Blume–Emery–Griffiths model on the tetragonal hyperhoneycomb net, with J₁, J₁′, K₁, h and D

The infinite tetragonal hyperhoneycomb net has sites (0,1,−1), (0,0,0), (0,0,2), (1,0,3), repeated with periods (2,0,0), (0,2,0) and (1,1,6), with metric R² = 3x² + 3y² + z². Each site has a spin S = 0 or ±1, and H = Σ J SᵢSⱼ + Σ K Sᵢ²Sⱼ² + Σ D Sᵢ² − Σ h Sᵢ, counting each pair once, with couplings labelled by symmetry class.

class | R² | example | pairs per site
1 | 4 | (0,1,−1) to (0,0,0), Δz = ±1 | 1
1′ | 4 | (0,0,0) to (0,0,2), Δz = ±2 | 1/2

Bound the ground-state energy per site, E₀, for (J₁, J₁′, K₁, h, D) = (−8, 6, −5, 4, 3), (−3, 3, 1, 4, 2) and (3, −1, 1, 6, 1).

With spatial averages M = ⟨S⟩, Q = ⟨S²⟩, C = ⟨SᵢSⱼ⟩ and X = ⟨Sᵢ²Sⱼ²⟩, the energy per site is E = J₁C₁ + (1/2)J₁′C₁′ + K₁X₁ − hM + DQ. An inequality that holds in every state of a small cluster can be averaged over all the cluster's symmetry images. That makes it a linear constraint on these moments in any configuration, periodic or not. Below, a, b, c, … are the values on a cluster's sites, in order, and brackets give the classes of their pairs. Each step adds a constraint that the last optimum violates, and minimizes E again. The steps were picked from a wider search, with the final certificate known.

For (−8, 6, −5, 4, 3), E = −4M + 3Q − 8C₁ + 3C₁′ − 5X₁. Term by term, E ≥ −20 at the moments (M, Q, C₁, C₁′, X₁) = (1, 0, 1, −1, 1).
On the site a (0,0,0), the integer N = a has ⟨N⟩ = M and ⟨N²⟩ = Q, so N(N−1) ≥ 0 gives L₁ = −M + Q ≥ 0. It was −1 at the last optimum; now linear programming gives E ≥ −17 at (1, 1, 1, −1, 1).
On (0,0,0), (0,0,2) [in class 1′], (a+b)(a+b−1) ≥ 0 gives L₂ = −M + Q + C₁′ ≥ 0. It was −1; now E ≥ −14 at (1, 1, 1, 0, 1).
On the sites of L₂, (a+b−1)(a+b−2) ≥ 0 gives L₃ = 1 − 3M + Q + C₁′ ≥ 0. It was −1; now E ≥ −27/2 at (1/2, 1/2, 1, 0, 1).
On (0,1,−1), (0,0,0) [in class 1], (b−a)(b−a−1) ≥ 0 gives L₄ = Q − C₁ ≥ 0. It was −1/2, but (1/2, 1, 1, −1/2, 1) still reaches −27/2.
On the sites of L₂, −a − b + ab ≥ −1 in all 3² states, so L₅ = 1 − 2M + C₁′ ≥ 0. It was −1/2; now E ≥ −13 at (0, 1, 1, −1, 1).
The certificate is E + 13 = 2L₂ + L₄ + L₅ + 7(1 − C₁) + 5(1 − X₁), in which no term is negative. From above, a search of periodic cells suggests S = −1 where 2x + z ≡ 0, 3 mod 4; otherwise S = +1 (4-site cell). Per cell SᵢSⱼ sums to 4 over 4 and −2 over 2 pairs, which matches the optimum, so E₀ = −13.
Relative to the ordering energy (a uniformly random configuration’s energy minus this one’s), −2/9 + 13 = 115/9, the gap went 55%, 31%, 7.8%, 3.9%, 3.9%, 0, and dropping one constraint reopens it to 3.9% (L₄) or 3.9% (L₅). Dropping just L₂ costs nothing. For general couplings the multipliers are J₁′ − h on L₂, h + D − J₁′ on L₄, (2h − J₁′)/2 on L₅, J₁′ − J₁ − h − D on (1 − C₁) and −K₁ on (1 − X₁). Varying h alone, the proof holds for 3 ≤ h ≤ 6. Above 6 the structure is beaten by S = +1 everywhere, with moments (1, 1, 1, 1, 1).

For (−3, 3, 1, 4, 2), E = −4M + 2Q − 3C₁ + (3/2)C₁′ + X₁. With L₁ to L₅, E ≥ −7/2 at (1, 1, 1, 1, 0).
On the sites of L₄, −ab + a²b² ≥ 0 in all 3² states, so L₆ = −C₁ + X₁ ≥ 0. It was −1; now E ≥ −5/2 at (1, 1, 1, 1, 1).
The certificate is E + 5/2 = L₁ + L₄ + (3/2)L₅ + L₆ + (1 − C₁). Take S = +1 everywhere. Per cell SᵢSⱼ sums to 4 over 4 and 2 over 2 pairs, which matches the optimum, so E₀ = −5/2.
Relative to the ordering energy, 16/9 + 5/2 = 77/18, the gap went 23%, 0, and dropping one constraint reopens it to 12% (L₄), 5.8% (L₅) or 23% (L₆). Dropping just L₁ costs nothing. For general couplings the multipliers are h − J₁′ on L₁, J₁′ − h + D on L₄, J₁′/2 on L₅, K₁ on L₆ and h − J₁ − J₁′ − K₁ − D on (1 − C₁). Varying h alone, the proof holds for 3 ≤ h ≤ 5. Below 3 the structure is beaten by S = −1 where 2x + z ≡ 0, 3 mod 4; otherwise S = +1 (4-site cell), with moments (0, 1, 1, −1, 1).

For (3, −1, 1, 6, 1), E = −6M + Q + 3C₁ − (1/2)C₁′ + X₁. With L₁ to L₆, E ≥ −17/2 at (1, 1, −1, 1, 0).
On the sites of L₄, (a+b−1)(a+b−2) ≥ 0 gives L₇ = 1 − 3M + Q + C₁ ≥ 0. It was −2; now E ≥ −9/2 at (1/3, 1, −1, 1, 0).
On the sites of L₄, (a+b)(a+b−1) ≥ 0 gives L₈ = −M + Q + C₁ ≥ 0. It was −1/3; now E ≥ −4 at (1/2, 1, −1/2, 1, 0).
On the sites of L₄, −a² − b² + a²b² ≥ −1 in all 3² states, so L₉ = 1 − 2Q + X₁ ≥ 0. It was −1; now E ≥ −3 at (1/2, 1/2, 0, 1, 0).
On the sites of L₂, (b−a)(b−a−1) ≥ 0 gives L₁₀ = Q − C₁′ ≥ 0. It was −1/2, but (1/2, 1, −1/2, 1, 1) still reaches −3.
On the sites of L₄, −a − b + a² + b² + ab − a²b² ≥ 0 in all 3² states, so L₁₁ = −2M + 2Q + C₁ − X₁ ≥ 0. It was −1/2; now E ≥ −11/4 at (1/2, 1/2, 0, 1/2, 0).
The certificate is E + 11/4 = (5/4)L₇ + (5/4)L₈ + (3/2)L₉ + (1/2)L₁₀ + (1/2)L₁₁. Take S = +1 where z ≡ 1 mod 2; otherwise S = 0 (4-site cell). Per cell SᵢSⱼ sums to 0 over 4 and 1 over 2 pairs, which matches the optimum, so E₀ = −11/4.
Relative to the ordering energy, 10/9 + 11/4 = 139/36, the gap went 149%, 45%, 32%, 6.5%, 6.5%, 0, and dropping one constraint reopens it to 32% (L₉), 6.5% (L₁₀) or 6.5% (L₁₁). Dropping just L₇ or L₈ costs nothing. As M = 1/2 − (1/2)L₇ + (1/2)L₈, any configuration within ε of E₀ has 1/2 − (2/5)ε ≤ M ≤ 1/2 + (2/5)ε.

The searches whose results were kept took 0.2 s.